A particle in a convex hexagon

The vertices are A(0, 0), B(2, 0), C(6, 1), D(6, 2), E(5, 4) and F(0, 4). Bound the lowest eigenvalue λ of the continuum −∇² with hard walls.

Bounds are rounded outwards (lower ones down, upper ones up), and mean energies are rounded up. Gaps and errors come from the printed bounds.

Each side has a linear function d that vanishes on it, and a point's distance from it is d/|∇d|.

side | function | length | value at (3, 2) | length/distance
AB | d₁ = y | 2 | 2 | 1
BC | d₂ = 4y + 2 − x | √17 | 7 | 17/7
CD | d₃ = 6 − x | 1 | 3 | 1/3
DE | d₄ = 14 − 2x − y | √5 | 6 | 5/6
EF | d₅ = 4 − y | 5 | 2 | 5/2
FA | d₆ = x | 4 | 3 | 4/3

The area is S = 21, the perimeter P = 18.359, and the last column adds up to Q = 8.4286. As d₂ + 4d₅ + d₆ = 18, the inradius is R ≤ 18/(√17 + 4 + 1) ≤ 1.974. With j = 2.4048255… the first zero of J₀, the classical inequalities for convex regions give:

name | inequality | bound
Hersch | λ ≥ (π/2R)² | 0.6332
Makai | λ ≥ (πP/4S)² | 0.4714
Faber–Krahn | λ ≥ πj²/S | 0.8651
Pólya–Szegő | λ ≤ j²Q/2S | 1.161
Pólya | λ ≤ (πP/2S)² | 1.886

Next, |∇ψ|² = (∂yψ)² + (∂xψ)². The longest chords in these directions are 4×(0, 1) (between F and A) and 6×(1, 0) (between D and (0, 2)). On a chord t×v, the squared derivative along v costs at least π²/t², so λ ≥ π²(1/16 + 1/36) ≥ 0.8910.

Barta's bound is the infimum of −∇²φ/φ for a positive φ. With φ = d₁^0.2 d₂^0.8 d₃^0.8 d₄^0.2 d₅^0.9 d₆ that ratio is

0.16/d₁² + 2.72/d₂² + 0.16/d₃² + 0.8/d₄² + 0.09/d₅² − 1.28/(d₁d₂) + 0.08/(d₁d₄) + 0.36/(d₁d₅) − 1.28/(d₂d₃) + 0.64/(d₂d₄) + 5.76/(d₂d₅) + 1.6/(d₂d₆) − 0.64/(d₃d₄) + 1.6/(d₃d₆) − 0.36/(d₄d₅) + 0.8/(d₄d₆).

Exact Bernstein coefficients on 20 triangles show it to be at least 0.755. At (2.8, 2.1), where d = (2.1, 7.6, 3.2, 6.3, 1.9, 2.8), it is 0.7571. This bound is below Faber–Krahn's.

Crouzeix–Raviart elements prove λ₂ ≥ 1.93, so Temple's bound is mean − variance/(1.93 − mean). The trial states are d₁d₂d₃d₄d₅d₆ times a polynomial. The mean energy and variance below belong to the polynomial that is best for Temple, and Rayleigh's upper bound has its own.

degree | terms | mean | variance | Temple | Rayleigh | gap/Rayleigh | time
0 | 1 | 1.270 | 0.7827 | 0.084 | 1.270 | 93% | 5 ms
1 | 3 | 1.1006 | 0.4153 | 0.599 | 1.075 | 44% | 6 ms
2 | 6 | 1.120 | 0.398 | 0.628 | 1.046 | 40% | 7 ms
4 | 15 | 1.105 | 0.349 | 0.681 | 1.024 | 33% | 10 ms
6 | 28 | 1.0792 | 0.275 | 0.755 | 1.018 | 26% | 20 ms
8 | 45 | 1.077 | 0.231 | 0.806 | 1.0153 | 21% | 30 ms

Lehmann–Goerisch with 686 quintic finite-element functions gives 1.013549 ≤ λ ≤ 1.013551. Measured from the latter, Temple's error at degree 8 is about 120 times Rayleigh's. At B, with 166.0°, ψ grows as r^1.08, but these polynomials as r².